Rotating before bounding: seven Pauli strings on five qubits

Each site has a spin ½ with Pauli matrices X, Y, Z, and a string is a product of these. Enclose the lowest eigenvalue E₀ of
  (a) H = −Y₁ − Z₁Z₄ − 2X₃X₄ − 2Y₁Z₄Y₅ + 2Y₂Y₃Y₅ − Z₂X₄X₅ − 2Z₃Y₄Z₅
  (b) H = 3Y₁ − 3Z₁Z₄ + X₃X₄ − Y₁Z₄Y₅ − 2Y₂Y₃Y₅ − 2Z₂X₄X₅ − Z₃Y₄Z₅
  (c) H = −Y₁ + 2Z₁Z₄ − X₃X₄ − Y₁Z₄Y₅ + Y₂Y₃Y₅ + Z₂X₄X₅ − 2Z₃Y₄Z₅

Bounds, including intermediate ones, are rounded outwards (lower ones down, upper ones up). Percentages come from the rounded numbers as printed.

(a) A sum Σ aP of mutually anticommuting strings squares to Σ a², so it is at least −√(Σ a²). Splitting the terms into such groups,
  −2X₃X₄ − Z₁Z₄ − 2Y₁Z₄Y₅ ≥ −√(4 + 1 + 4) = −3
  −Y₁ − Z₂X₄X₅ − 2Z₃Y₄Z₅ + 2Y₂Y₃Y₅ ≥ −6 (term by term)
and E₀ ≥ −9.

A unitary U = exp(iθG/2) keeps the spectrum but changes this bound, so G and θ can be chosen to improve it. A string P that anticommutes with G becomes U†PU = cP + i·sPG, where c = cos θ and s = sin θ. G = Y₂Z₃X₄Y₅ with c = 0.6, s = −0.8 sends
  −Z₁Z₄ → −0.6Z₁Z₄ − 0.8Z₁Y₂Z₃Y₄Y₅, −2X₃X₄ → −1.2X₃X₄ + 1.6Y₂Y₃Y₅, −2Y₁Z₄Y₅ → −1.2Y₁Z₄Y₅ − 1.6Y₁Y₂Z₃Y₄, 2Y₂Y₃Y₅ → 1.2Y₂Y₃Y₅ + 1.6X₃X₄
and gives H′ = −Y₁ − 0.6Z₁Z₄ − 0.8Z₁Y₂Z₃Y₄Y₅ + 0.4X₃X₄ + 2.8Y₂Y₃Y₅ − 1.2Y₁Z₄Y₅ − 1.6Y₁Y₂Z₃Y₄ − Z₂X₄X₅ − 2Z₃Y₄Z₅.

Grouping again,
  −Y₁ ≥ −1
  0.4X₃X₄ − 1.2Y₁Z₄Y₅ ≥ −1.265
  −0.6Z₁Z₄ − 2Z₃Y₄Z₅ ≥ −2.089
  −1.6Y₁Y₂Z₃Y₄ + 2.8Y₂Y₃Y₅ − 0.8Z₁Y₂Z₃Y₄Y₅ ≥ −3.323
  −Z₂X₄X₅ ≥ −1
so E₀ ≥ −8.677.

For an upper bound, use the original H and start from the state with Y₁ = Z₂X₄X₅ = Z₃Y₄Z₅ = Z₄Y₅ = 1, Y₂Y₃Y₅ = −1. Apply U for
  G = Y₁X₃Y₄Y₅, c₁ = 15/17, s₁ = −8/17
Only products of the fixed strings have nonzero means in the starting state, so ⟨Y₁⟩ = ⟨Z₂X₄X₅⟩ = ⟨Z₃Y₄Z₅⟩ = 1, ⟨Z₁Z₄⟩ = 0, ⟨X₃X₄⟩ = −s₁ = 8/17, ⟨Y₁Z₄Y₅⟩ = c₁ = 15/17, ⟨Y₂Y₃Y₅⟩ = −c₁ = −15/17. This gives ⟨H⟩ = −1 − 2·(8/17) − 2·(15/17) + 2·(−15/17) − 1 − 2 = −144/17 ≤ −8.4705.

Hence −8.677 ≤ E₀ ≤ −8.4705, a gap of 2.4% of the trial energy's depth below the spectrum's mean (at 0). Numerically (uncertified) E₀ ≈ −8.5481, so the lower bound has 62% of the slack.

(b) Grouping the terms,
  3Y₁ − 3Z₁Z₄ ≥ −√(9 + 9) = −3√2
  X₃X₄ − 2Y₂Y₃Y₅ ≥ −√(1 + 4) = −√5
  −2Z₂X₄X₅ − Z₃Y₄Z₅ − Y₁Z₄Y₅ ≥ −4 (term by term)
and E₀ ≥ −4 − 3√2 − √5 ≥ −10.4788.

G = X₁Z₄ with c = 0.6, s = 0.8 sends
  3Y₁ → 1.8Y₁ + 2.4Z₁Z₄, −3Z₁Z₄ → −1.8Z₁Z₄ + 2.4Y₁, X₃X₄ → 0.6X₃X₄ + 0.8X₁X₃Y₄, −Y₁Z₄Y₅ → −0.6Y₁Z₄Y₅ − 0.8Z₁Y₅, −2Z₂X₄X₅ → −1.2Z₂X₄X₅ − 1.6X₁Z₂Y₄X₅, −Z₃Y₄Z₅ → −0.6Z₃Y₄Z₅ + 0.8X₁Z₃X₄Z₅
and gives H′ = 4.2Y₁ + 0.6Z₁Z₄ + 0.6X₃X₄ + 0.8X₁X₃Y₄ − 0.6Y₁Z₄Y₅ − 0.8Z₁Y₅ − 2Y₂Y₃Y₅ − 1.2Z₂X₄X₅ − 1.6X₁Z₂Y₄X₅ − 0.6Z₃Y₄Z₅ + 0.8X₁Z₃X₄Z₅.

Grouping again,
  4.2Y₁ − 1.6X₁Z₂Y₄X₅ ≥ −4.495
  0.6X₃X₄ + 0.8X₁X₃Y₄ − 2Y₂Y₃Y₅ ≥ −2.237
  0.6Z₁Z₄ − 0.6Z₃Y₄Z₅ ≥ −0.849
  −1.2Z₂X₄X₅ + 0.8X₁Z₃X₄Z₅ ≥ −1.443
  −0.8Z₁Y₅ − 0.6Y₁Z₄Y₅ ≥ −1
so E₀ ≥ −10.024.

For an upper bound, use the original H and start from the state with Y₁ = Z₄Y₅ = −1, Z₂X₄X₅ = Z₃Y₄Z₅ = Y₂Y₃Y₅ = 1. Apply U in turn for
  G = X₁Z₄, c₁ = 12/13, s₁ = 5/13
  G = Y₁X₃Y₄Y₅, c₂ = 24/25, s₂ = 7/25
Then ⟨Y₁⟩ = −c₁ = −12/13, ⟨Z₁Z₄⟩ = s₁ = 5/13, ⟨X₃X₄⟩ = −c₁s₂ = −84/325, ⟨Y₁Z₄Y₅⟩ = c₁c₂ = 288/325, ⟨Y₂Y₃Y₅⟩ = c₂ = 24/25, ⟨Z₂X₄X₅⟩ = ⟨Z₃Y₄Z₅⟩ = c₁ = 12/13. This gives ⟨H⟩ = 3·(−12/13) − 3·(5/13) − 84/325 − 288/325 − 2·(24/25) − 2·(12/13) − 12/13 = −3171/325 ≤ −9.7569.

Hence −10.024 ≤ E₀ ≤ −9.7569, a gap of 2.7% of the trial energy's depth below the spectrum's mean (at 0). Numerically E₀ ≈ −9.7614, so the lower bound has 98% of the slack.

(c) Grouping the terms,
  −X₃X₄ + Y₂Y₃Y₅ ≥ −√(1 + 1) = −√2
  2Z₁Z₄ − 2Z₃Y₄Z₅ ≥ −√(4 + 4) = −2√2
  −Y₁ + Z₂X₄X₅ − Y₁Z₄Y₅ ≥ −3 (term by term)
and E₀ ≥ −3 − 3√2 ≥ −7.2427.

G = X₁Y₅ with c = 0.96, s = −0.28 sends
  −Y₁ → −0.96Y₁ + 0.28Z₁Y₅, 2Z₁Z₄ → 1.92Z₁Z₄ + 0.56Y₁Z₄Y₅, −Y₁Z₄Y₅ → −0.96Y₁Z₄Y₅ + 0.28Z₁Z₄, Z₂X₄X₅ → 0.96Z₂X₄X₅ + 0.28X₁Z₂X₄Z₅, −2Z₃Y₄Z₅ → −1.92Z₃Y₄Z₅ + 0.56X₁Z₃Y₄X₅
and gives H′ = −0.96Y₁ + 0.28Z₁Y₅ + 2.2Z₁Z₄ − 0.4Y₁Z₄Y₅ − X₃X₄ + Y₂Y₃Y₅ + 0.96Z₂X₄X₅ + 0.28X₁Z₂X₄Z₅ − 1.92Z₃Y₄Z₅ + 0.56X₁Z₃Y₄X₅.
G = Z₁X₃Y₄ with c = 0.96, s = 0.28 sends
  −0.96Y₁ → −0.9216Y₁ + 0.2688X₁X₃Y₄, 2.2Z₁Z₄ → 2.112Z₁Z₄ + 0.616X₃X₄, −X₃X₄ → −0.96X₃X₄ + 0.28Z₁Z₄, Y₂Y₃Y₅ → 0.96Y₂Y₃Y₅ + 0.28Z₁Y₂Z₃Y₄Y₅, 0.96Z₂X₄X₅ → 0.9216Z₂X₄X₅ − 0.2688Z₁Z₂X₃Z₄X₅, −1.92Z₃Y₄Z₅ → −1.8432Z₃Y₄Z₅ + 0.5376Z₁Y₃Z₅
and gives H″ = −0.9216Y₁ + 0.2688X₁X₃Y₄ + 0.28Z₁Y₅ + 2.392Z₁Z₄ − 0.344X₃X₄ − 0.4Y₁Z₄Y₅ + 0.96Y₂Y₃Y₅ + 0.28Z₁Y₂Z₃Y₄Y₅ + 0.9216Z₂X₄X₅ − 0.2688Z₁Z₂X₃Z₄X₅ + 0.28X₁Z₂X₄Z₅ − 1.8432Z₃Y₄Z₅ + 0.5376Z₁Y₃Z₅ + 0.56X₁Z₃Y₄X₅.

Grouping again,
  −0.9216Y₁ + 0.2688X₁X₃Y₄ + 0.28X₁Z₂X₄Z₅ ≥ −1
  −0.344X₃X₄ − 0.2688Z₁Z₂X₃Z₄X₅ + 0.96Y₂Y₃Y₅ ≥ −1.055
  2.392Z₁Z₄ − 1.8432Z₃Y₄Z₅ + 0.28Z₁Y₂Z₃Y₄Y₅ ≥ −3.033
  0.9216Z₂X₄X₅ + 0.56X₁Z₃Y₄X₅ + 0.5376Z₁Y₃Z₅ ≥ −1.205
  0.28Z₁Y₅ − 0.4Y₁Z₄Y₅ ≥ −0.489
so E₀ ≥ −6.782.

For an upper bound, use the original H and start from the state with Y₁ = Z₃Y₄Z₅ = Z₄Y₅ = 1, Z₂X₄X₅ = Y₂Y₃Y₅ = −1. Apply U in turn for
  G = X₁Y₅, c₁ = 12/13, s₁ = 5/13
  G = Y₁X₃Y₄Y₅, c₂ = 12/13, s₂ = −5/13
Then ⟨Y₁⟩ = ⟨Z₃Y₄Z₅⟩ = c₁ = 12/13, ⟨Z₁Z₄⟩ = −s₁ = −5/13, ⟨X₃X₄⟩ = −c₁s₂ = 60/169, ⟨Y₁Z₄Y₅⟩ = c₁c₂ = 144/169, ⟨Y₂Y₃Y₅⟩ = −c₂ = −12/13, ⟨Z₂X₄X₅⟩ = −c₁ = −12/13. This gives ⟨H⟩ = −12/13 + 2·(−5/13) − 60/169 − 144/169 − 12/13 − 12/13 − 2·(12/13) = −1114/169 ≤ −6.5917.

Hence −6.782 ≤ E₀ ≤ −6.5917, a gap of 2.9% of the trial energy's depth below the spectrum's mean (at 0). Numerically E₀ ≈ −6.6010, so the lower bound has 95% of the slack.